Power iteration with two-sided bounds for atoms coupled to cavities on two triangles that share a side

The bonds ⟨ij⟩ are 1–2, 1–3, 2–3, 2–4, 3–4. N bosonic excitations hop by −Σ t(bᵢ†bⱼ + bⱼ†bᵢ). On sites 1 and 4 a two-level atom holds at most one, at energy δ, and elsewhere a cavity holds any number, at energy 0. Enclose the lowest eigenvalue E₀ for
  (a) N = 5; t = 1; δ = 1
  (b) N = 5; t = 1 on 2–3 and 2 elsewhere; δ = 4
  (c) N = 5; t = 2; δ = −3

Bounds are rounded outwards (lower ones down, upper ones up). Percentages come from the rounded numbers as printed.

(a) Use the symmetric wavefunction ψ of the N positions, labelled by the sites' occupations. A hop from a site with n bosons then carries a factor n. No off-diagonal element is positive, so by Perron–Frobenius some ground state is nonnegative and has every symmetry. Up to the site permutations (1 4) and (2 3), the amplitudes (with their weights) are ψ₁ on 1400 (20), ψ₂ on 1310 (80), ψ₃ on 1301 (40), ψ₄ on 1220 (60), ψ₅ on 1211 (120), ψ₆ on 0500 (2), ψ₇ on 0410 (10), ψ₈ on 0320 (20). The weight w counts the configurations that share an amplitude, times N!/Π nᵢ!. H is symmetric for the squared norm Σ wψ², and ⟨H⟩ = Σ wψ(Hψ)/Σ wψ². On the amplitudes, H acts as
  (Hψ)₁ = ψ₁ − 4ψ₂ − 4ψ₃ − ψ₆ − ψ₇
  (Hψ)₂ = −ψ₁ + ψ₂ − ψ₃ − 3ψ₄ − 3ψ₅ − ψ₇ − ψ₈
  (Hψ)₃ = −2ψ₁ − 2ψ₂ + 2ψ₃ − 3ψ₅
  (Hψ)₄ = −4ψ₂ + ψ₄ − 4ψ₅ − 2ψ₈
  (Hψ)₅ = −2ψ₂ − ψ₃ − 2ψ₄
  (Hψ)₆ = −10ψ₁ − 5ψ₇
  (Hψ)₇ = −2ψ₁ − 8ψ₂ − ψ₆ − 4ψ₈
  (Hψ)₈ = −4ψ₂ − 6ψ₄ − 2ψ₇ − 3ψ₈

For any positive ψ, E₀ lies between the least and the greatest ratio Hψ/ψ (Collatz–Wielandt), taken entry by entry. A well-chosen constant minus H amplifies the ground state. Apply −H repeatedly, removing common factors. Each row gives valid bounds, rounded outwards, with the first entry that sets each, and the best are kept:
ψ | Hψ | least ratio | greatest ratio
(1, 1, 1, 1, 1, 1, 1, 1) | (−9, −9, −5, −9, −5, −15, −15, −15) | −15.0000 (ψ₆) | −5.0000 (ψ₃)
(9, 9, 5, 9, 5, 15, 15, 15) | (−77, −77, −41, −77, −41, −165, −165, −165) | −11.0000 (ψ₆) | −8.2000 (ψ₃)
(77, 77, 41, 77, 41, 165, 165, 165) | (−725, −725, −349, −725, −349, −1595, −1595, −1595) | −9.6667 (ψ₆) | −8.5121 (ψ₃)
The last ψ has ⟨H⟩ = (−1116500 − 4466000 − 572360 − 3349500 − 1717080 − 526350 − 2631750 − 5263500)/(118580 + 474320 + 67240 + 355740 + 201720 + 54450 + 272250 + 544500) ≤ −9.4039.

Hence −9.6667 ≤ E₀ ≤ −9.4039, a gap of 2.8% of the trial energy's depth below the best unsymmetrized configuration (at 0). Numerically (uncertified) E₀ ≈ −9.4223, so the lower bound has 93% of the slack.

(b) Now
  (Hψ)₁ = 4ψ₁ − 4ψ₂ − 8ψ₃ − 2ψ₆ − 2ψ₇
  (Hψ)₂ = −ψ₁ + 4ψ₂ − 2ψ₃ − 3ψ₄ − 6ψ₅ − 2ψ₇ − 2ψ₈
  (Hψ)₃ = −4ψ₁ − 4ψ₂ + 8ψ₃ − 3ψ₅
  (Hψ)₄ = −4ψ₂ + 4ψ₄ − 8ψ₅ − 4ψ₈
  (Hψ)₅ = −4ψ₂ − ψ₃ − 4ψ₄ + 6ψ₅
  (Hψ)₆ = −20ψ₁ − 5ψ₇
  (Hψ)₇ = −4ψ₁ − 16ψ₂ − ψ₆ − 4ψ₈
  (Hψ)₈ = −8ψ₂ − 12ψ₄ − 2ψ₇ − 3ψ₈

Apply 6 − H repeatedly:
ψ | Hψ | least ratio | greatest ratio
(1, 1, 1, 1, 1, 1, 1, 1) | (−12, −12, −3, −12, −3, −25, −25, −25) | −25.0000 (ψ₆) | −3.0000 (ψ₃)
(18, 18, 9, 18, 9, 31, 31, 31) | (−196, −196, −99, −196, −99, −515, −515, −515) | −16.6130 (ψ₆) | −10.8888 (ψ₁)
(304, 304, 153, 304, 153, 701, 701, 701) | (−4028, −4028, −1667, −4028, −1667, −9585, −9585, −9585) | −13.6734 (ψ₆) | −10.8954 (ψ₃)
The last ψ has ⟨H⟩ = −451740800/34256832 ≤ −13.1868.

Hence −13.6734 ≤ E₀ ≤ −13.1868, a gap of 3.7% of the trial energy's depth below the best unsymmetrized configuration (at 0). Numerically E₀ ≈ −13.2305, so the lower bound has 91% of the slack.

(c) Now
  (Hψ)₁ = −3ψ₁ − 8ψ₂ − 8ψ₃ − 2ψ₆ − 2ψ₇
  (Hψ)₂ = −2ψ₁ − 3ψ₂ − 2ψ₃ − 6ψ₄ − 6ψ₅ − 2ψ₇ − 2ψ₈
  (Hψ)₃ = −4ψ₁ − 4ψ₂ − 6ψ₃ − 6ψ₅
  (Hψ)₄ = −8ψ₂ − 3ψ₄ − 8ψ₅ − 4ψ₈
  (Hψ)₅ = −4ψ₂ − 2ψ₃ − 4ψ₄ − 10ψ₅
  (Hψ)₆ = −20ψ₁ − 10ψ₇
  (Hψ)₇ = −4ψ₁ − 16ψ₂ − 2ψ₆ − 8ψ₈
  (Hψ)₈ = −8ψ₂ − 12ψ₄ − 4ψ₇ − 6ψ₈

Apply −7 − H repeatedly:
ψ | Hψ | least ratio | greatest ratio
(1, 1, 1, 1, 1, 1, 1, 1) | (−23, −23, −20, −23, −20, −30, −30, −30) | −30.0000 (ψ₆) | −20.0000 (ψ₃)
(16, 16, 13, 16, 13, 23, 23, 23) | (−372, −372, −284, −372, −284, −550, −550, −550) | −23.9131 (ψ₆) | −21.8461 (ψ₃)
(260, 260, 193, 260, 193, 389, 389, 389) | (−5960, −5960, −4396, −5960, −4396, −9090, −9090, −9090) | −23.3677 (ψ₆) | −22.7772 (ψ₃)
The last ψ has ⟨H⟩ = −496836800/21618112 ≤ −22.9824.

Hence −23.3677 ≤ E₀ ≤ −22.9824, a gap of 2.3% of the trial energy's depth below the best unsymmetrized configuration (at −6). Numerically E₀ ≈ −22.9860, so the lower bound has over 99% of the slack.